Squares of differential operators for a quartic dispersion

(a) On the line, with p = −i d/dx, let H = p⁴ + 2px²p + (1/2)x⁴ + x². Enclose E₀, the infimum of ⟨H⟩.
(b) As in (a), with H = p⁴ + 2px²p + 2x⁴ + x².
(c) As in (a), with H = p⁴ + 2px²p + 4x⁴ + x².

Bounds are rounded outwards (lower ones down, upper ones up). Gaps and percentages come from the rounded numbers as printed.

(a) H is real, so take ψ real. Products are reduced by parts: ∫fψψ′ = −½∫f′ψ², ∫fψ′ψ″ = −½∫f′ψ′² and ∫fψψ″ = ∫(½f″ψ² − fψ′²).

The squares
  ‖ψ″ − (7/10)x²ψ + (9/10)ψ‖² = ⟨p⁴ + (7/5)px²p − (9/5)p² + (49/100)x⁴ − (63/50)x² − 59/100⟩
  (1/100)‖x²ψ − (1/3)ψ‖² = ⟨(1/100)x⁴ − (1/150)x² + 1/900⟩
  (3/5)‖xψ′‖² = ⟨(3/5)px²p⟩
  (9/5)‖ψ′ + (10/9)xψ‖² = ⟨(9/5)p² + (20/9)x² − 2⟩
  (2/45)‖xψ‖² = ⟨(2/45)x²⟩
add up to ⟨H − 233/90⟩, so E₀ ≥ 233/90 > 2.588.

Mixing xψ′ into the squares does better:
  ‖ψ″ + (7/10)x²ψ + (9/5)xψ′ + ψ‖² = ⟨p⁴ + (46/25)px²p − (19/5)p² + (49/100)x⁴ − (119/50)x² + 3/5⟩
  (1/100)‖x²ψ + 4xψ′‖² = ⟨(4/25)px²p + (1/100)x⁴ − (3/25)x²⟩
  (19/5)‖ψ′ + (18/19)xψ‖² = ⟨(19/5)p² + (324/95)x² − 18/5⟩
  (17/190)‖xψ‖² = ⟨(17/190)x²⟩
These add up to ⟨H − 3⟩, so E₀ ≥ 3.

The state e^(−x²/2) has ⟨p⁴⟩ = 3/4, ⟨px²p⟩ = 3/4, ⟨x⁴⟩ = 3/4 and ⟨x²⟩ = 1/2, so E₀ ≤ 3/4 + 3/2 + 3/8 + 1/2 = 25/8 = 3.125.

So 3.000 ≤ E₀ ≤ 3.125, a gap of 5.9% of the height above the least value of H's Weyl symbol (2.11). Numerically (uncertified) E₀ ≈ 3.1121. On the same scale the lower bounds 2.588 and 3.000 miss it by 25% and 5.3%, and the upper by 0.61%.

(b) The squares
  ‖ψ″ − x²ψ + ψ‖² = ⟨p⁴ + 2px²p − 2p² + x⁴ − 2x² − 1⟩
  ‖x²ψ − (1/3)ψ‖² = ⟨x⁴ − (2/3)x² + 1/9⟩
  2‖ψ′ + (4/3)xψ‖² = ⟨2p² + (32/9)x² − 8/3⟩
  (1/9)‖xψ‖² = ⟨(1/9)x²⟩
add up to ⟨H − 32/9⟩, so E₀ ≥ 32/9 > 3.555.

Mixing xψ′ into the squares does better:
  ‖ψ″ + (141/100)x²ψ + (219/100)xψ′ + (29/25)ψ‖² = ⟨p⁴ + (19761/10000)px²p − (451/100)p² + (19881/10000)x⁴ − (2397/400)x² + 4063/2500⟩
  (119/10000)‖x²ψ + (121/119)xψ′ − (8/17)ψ‖² = ⟨(14641/1190000)px²p + (119/10000)x⁴ − (19/400)x² + 177/21250⟩
  (69/5950)‖xψ′ + (21/46)ψ‖² = ⟨(69/5950)px²p − 9/3128⟩
  (451/100)‖ψ′ + (563/451)xψ‖² = ⟨(451/100)p² + (316969/45100)x² − 563/100⟩
  (107/9020)‖xψ‖² = ⟨(107/9020)x²⟩
These add up to ⟨H − 18397/4600⟩, so E₀ ≥ 18397/4600 > 3.999.

The state e^(−2x²/3) has ⟨p⁴⟩ = 4/3, ⟨px²p⟩ = 3/4, ⟨x⁴⟩ = 27/64 and ⟨x²⟩ = 3/8, so E₀ ≤ 4/3 + 3/2 + 27/32 + 3/8 = 389/96 < 4.053.

So 3.999 ≤ E₀ ≤ 4.053, a gap of 1.8% of the height above the least value of H's Weyl symbol (3.02). Numerically (uncertified) E₀ ≈ 4.0220. On the same scale the lower bounds 3.555 and 3.999 miss it by 15% and 0.76%, and the upper by 1.0%.

(c) The squares
  ‖ψ″ − x²ψ + ψ‖² = ⟨p⁴ + 2px²p − 2p² + x⁴ − 2x² − 1⟩
  3‖x²ψ − (4/9)ψ‖² = ⟨3x⁴ − (8/3)x² + 16/27⟩
  2‖ψ′ + (5/3)xψ‖² = ⟨2p² + (50/9)x² − 10/3⟩
  (1/9)‖xψ‖² = ⟨(1/9)x²⟩
add up to ⟨H − 101/27⟩, so E₀ ≥ 101/27 > 3.740.

Mixing xψ′ into the squares does better:
  ‖ψ″ + 2x²ψ + (61/25)xψ′ + (32/25)ψ‖² = ⟨p⁴ + (1221/625)px²p − 5p² + 4x⁴ − (238/25)x² + 1572/625⟩
  (29/625)‖xψ′ − (2/29)ψ‖² = ⟨(29/625)px²p + 62/18125⟩
  5‖ψ′ + (181/125)xψ‖² = ⟨5p² + (32761/3125)x² − 181/25⟩
  (114/3125)‖xψ‖² = ⟨(114/3125)x²⟩
These add up to ⟨H − 3423/725⟩, so E₀ ≥ 3423/725 > 4.721.

The state e^(−3x²/4) has ⟨p⁴⟩ = 27/16, ⟨px²p⟩ = 3/4, ⟨x⁴⟩ = 1/3 and ⟨x²⟩ = 1/3, so E₀ ≤ 27/16 + 3/2 + 4/3 + 1/3 = 233/48 < 4.855.

So 4.721 ≤ E₀ ≤ 4.855, a gap of 3.5% of the height above the least value of H's Weyl symbol (3.81). Numerically (uncertified) E₀ ≈ 4.8060. On the same scale the lower bounds 3.740 and 4.721 miss it by 28% and 2.2%, and the upper by 1.3%.